A particle in a convex hexagon

The vertices are A(0, 0), B(4, 1), C(4, 3), D(3, 4), E(1, 4) and F(0, 1). Bound the lowest eigenvalue λ of the continuum −∇² with hard walls.

Bounds are rounded outwards (lower ones down, upper ones up), and mean energies are rounded up. Gaps and errors come from the printed bounds.

Each side has a linear function d that vanishes on it, and a point's distance from it is d/|∇d|.

side | function | length | value at (2, 2) | length/distance
AB | d₁ = 4y − x | √17 | 6 | 17/6
BC | d₂ = 4 − x | 2 | 2 | 1
CD | d₃ = 7 − x − y | √2 | 3 | 2/3
DE | d₄ = 4 − y | 2 | 2 | 1
EF | d₅ = 3x + 1 − y | √10 | 5 | 2
FA | d₆ = x | 1 | 2 | 1/2

The area is S = 12, the perimeter P = 13.6996, and the last column adds up to Q = 8.0000. As 3d₁ + 11d₄ + d₅ = 45, the inradius is R ≤ 45/(3√17 + 11 + √10) ≤ 1.697. With j = 2.4048255… the first zero of J₀, the classical inequalities for convex regions give:

name | inequality | bound
Hersch | λ ≥ (π/2R)² | 0.8567
Makai | λ ≥ (πP/4S)² | 0.8039
Faber–Krahn | λ ≥ πj²/S | 1.514
Pólya–Szegő | λ ≤ j²Q/2S | 1.928
Pólya | λ ≤ (πP/2S)² | 3.216

Next, |∇ψ|² = (∂yψ)² + (∂xψ)². The longest chords in these directions are (15/4)×(0, 1) (between E and (1, 1/4)) and 4×(1, 0) (between F and B). On a chord t×v, the squared derivative along v costs at least π²/t², so λ ≥ π²(16/225 + 1/16) ≥ 1.318.

Barta's bound is the infimum of −∇²φ/φ for a positive φ. With φ = d₁^0.9 d₂^0.5 d₃^0.6 d₄^0.5 d₅^0.9 d₆^0.1 that ratio is

1.53/d₁² + 0.25/d₂² + 0.48/d₃² + 0.25/d₄² + 0.9/d₅² + 0.09/d₆² − 0.9/(d₁d₂) + 3.24/(d₁d₃) + 3.6/(d₁d₄) + 11.34/(d₁d₅) + 0.18/(d₁d₆) − 0.6/(d₂d₃) + 2.7/(d₂d₅) + 0.1/(d₂d₆) − 0.6/(d₃d₄) + 2.16/(d₃d₅) + 0.12/(d₃d₆) − 0.9/(d₄d₅) − 0.54/(d₅d₆).

Exact Bernstein coefficients on 17 triangles show it to be at least 1.11. At (2.3, 2.5), where d = (7.7, 1.7, 2.2, 1.5, 5.4, 2.3), it is 1.116. This bound is below Faber–Krahn's.

Crouzeix–Raviart elements prove λ₂ ≥ 3.75, so Temple's bound is mean − variance/(3.75 − mean). The trial states are d₁d₂d₃d₄d₅d₆ times a polynomial. The mean energy and variance below belong to the polynomial that is best for Temple, and Rayleigh's upper bound has its own.

degree | terms | mean | variance | Temple | Rayleigh | gap/Rayleigh | time
0 | 1 | 2.059 | 3.05 | 0.255 | 2.059 | 88% | 8 ms
1 | 3 | 1.769 | 0.9034 | 1.312 | 1.741 | 25% | 10 ms
2 | 6 | 1.73637 | 0.8203 | 1.328 | 1.704 | 22% | 10 ms
4 | 15 | 1.732 | 0.558 | 1.455 | 1.681 | 13% | 20 ms
6 | 28 | 1.712 | 0.390 | 1.520 | 1.676 | 9.3% | 30 ms
8 | 45 | 1.700 | 0.2934 | 1.556 | 1.6742 | 7.1% | 60 ms

Lehmann–Goerisch with 761 quintic finite-element functions gives 1.672991 ≤ λ ≤ 1.672994. Measured from the latter, Temple's error at degree 8 is about 97 times Rayleigh's. At F, with 161.6°, ψ grows as r^1.11, but these polynomials as r².